The best order of 6 unequal ions in a linear harmonic trap

6 classical particles move on the x axis: 3 of kind A (charge q = 2, trap energy 0.5x²), 1 of kind B (charge q = 3, trap energy 0.5x²), 1 of kind C (charge q = 4, trap energy 0.5x²) and 1 of kind D (charge q = 9, trap energy 0.5x²). A pair at distance r adds qq′/r. Find the order in the ground state, and enclose its energy E₀.

Bounds, including the cost of other orders, are rounded outwards (lower ones down, upper ones up), and the closest rival's energy down and its slack up. Percentages come from the printed bounds.

Clusters first. Write each trap energy as kx²/2. The k total 6, so Lagrange's identity bounds the trap energy below by Σ_pairs kk′r²/12, and each pair can be minimized alone.
pair | number | energy | best r | minimum
AA | 3 | (1/12)r² + 4/r | 2.884 | 2.0801
AB | 3 | (1/12)r² + 6/r | 3.302 | 2.7257
AC | 3 | (1/12)r² + 8/r | 3.634 | 3.3019
AD | 3 | (1/12)r² + 18/r | 4.762 | 5.6696
BC | 1 | (1/12)r² + 12/r | 4.16 | 4.3267
BD | 1 | (1/12)r² + 27/r | 5.451 | 7.4293
CD | 1 | (1/12)r² + 36/r | 6 | 9.0000
So E₀ ≥ 62.08. The sum of a triple's three such pair energies has the minimum (certified as below) AAA 6.962 (×1), AAB 8.258 (×3), AAC 9.413 (×3), AAD 14.154 (×3), BAC 11.031 (×3), BAD 16.425 (×3), CAD 18.475 (×3), CBD 21.903 (×1). Each pair lies in 4 triples, and dividing the total by 4 gives E₀ ≥ 65.53. The 15 clusters of 4, divided by 6, give 68.33. The 6 clusters of 5, divided by 4, give 70.79.

In a fixed order each pair energy is convex in x′ − x, so it lies above its tangent at trial positions, a constant force qq′/r². The particles then decouple. With G the net force on one from the others, minimizing kx²/2 − Gx gives E ≥ E_trial − Σ (kx − G)²/(2k) for that whole order. Take CBAAAD at −4.25, −2.11, −0.66, 0.52, 1.77, 4.73. For each later particle, a row gives the distance, the pair energy and the force on that particle.
C₁ | 2.14, 5.6075, 2.62 | 3.59, 2.2284, 0.621 | 4.77, 1.6771, 0.352 | 6.02, 1.3289, 0.221 | 8.98, 4.0089, 0.446
B₂ | 1.45, 4.1379, 2.854 | 2.63, 2.2814, 0.867 | 3.88, 1.5464, 0.399 | 6.84, 3.9474, 0.577
A₃ | 1.18, 3.3898, 2.873 | 2.43, 1.6461, 0.677 | 5.39, 3.3395, 0.62
A₄ | 1.25, 3.2, 2.56 | 4.21, 4.2755, 1.016
A₅ | 2.96, 6.0811, 2.054
particle | G | kx | slack
C₁ | −4.26 | −4.25 | 5.0×10⁻⁵
B₂ | −2.077 | −2.11 | 0.00054
A₃ | −0.695 | −0.66 | 0.00061
A₄ | 0.516 | 0.52 | 8.0×10⁻⁶
A₅ | 1.803 | 1.77 | 0.00054
D₆ | 4.713 | 4.73 | 0.00014
The rows' pair energies sum to 14.8508 + 11.9131 + 8.3754 + 7.4755 + 6.0811, and the trap adds 24.3632. The minimum for CBAAAD is therefore in [73.0572, 73.0592].

trial for CBAAAD | lower | upper | gap/E₀
equal spacing 1.8 from −4.5, matched to the equilibrium | 41 | 78 | 51%
equilibrium rounded to 0.1 | 72.87 | 73.08 | 0.29%
equilibrium rounded to 0.01 | 73.0572 | 73.0592 | 0.0027%
equilibrium rounded to 0.001 | 73.0589788 | 73.0589884 | 1.3×10⁻⁵%
Measured from the final upper bound, the cluster bounds leave 15%, 10%, 6.5% and 3.1%.

The closest rival, CAAABD, taken at −4.06, −2.08, −0.86, 0.31, 1.77, 4.92, has the unbalanced forces 0.02, −0.039, 0.0004, 0.069, −0.051, 0.001, so it can't go below its energy less its slack, 73.412 − 0.005 = 73.407. Certifying all 60 orders (up to reflection) at their equilibria, in interval arithmetic, took 0.05 s. The table has the lowest 14 and the highest two.
rank | order | spacings | E, at least
1 | CBAAAD | 2.14, 1.45, 1.18, 1.25, 2.95 | 73.0589873
2 | CAAABD | 1.97, 1.22, 1.17, 1.45, 3.15 | 73.412
3 | CABAAD | 1.97, 1.39, 1.36, 1.26, 2.95 | 73.712
4 | CAABAD | 1.97, 1.22, 1.35, 1.43, 2.96 | 73.826
5 | BCAAAD | 1.99, 1.62, 1.19, 1.25, 2.95 | 74.59
6 | BAAACD | 1.69, 1.21, 1.17, 1.61, 3.34 | 75.52
7 | BACAAD | 1.68, 1.51, 1.52, 1.26, 2.96 | 75.94
8 | BAACAD | 1.68, 1.21, 1.49, 1.58, 2.97 | 76.24
9 | ACAABD | 1.62, 1.61, 1.18, 1.45, 3.15 | 76.54
10 | ACBAAD | 1.61, 1.79, 1.36, 1.25, 2.95 | 76.96
11 | ACABAD | 1.62, 1.61, 1.36, 1.42, 2.96 | 77.00
12 | ABAACD | 1.49, 1.41, 1.17, 1.61, 3.33 | 77.15
13 | ABCAAD | 1.47, 1.73, 1.52, 1.26, 2.96 | 77.70
14 | ABACAD | 1.48, 1.42, 1.49, 1.57, 2.97 | 77.92
59 | AADCBA | 1.31, 1.93, 2.52, 1.70, 1.43 | 92.36
60 | AACDBA | 1.30, 1.43, 2.49, 2.25, 1.42 | 92.76
The first equilibrium's energy is at most 73.0589874. So 73.0589873 ≤ E₀ ≤ 73.0589874, and the ground state is CBAAAD. Any inequivalent order costs at least 0.35 more, about 0.48% of E₀.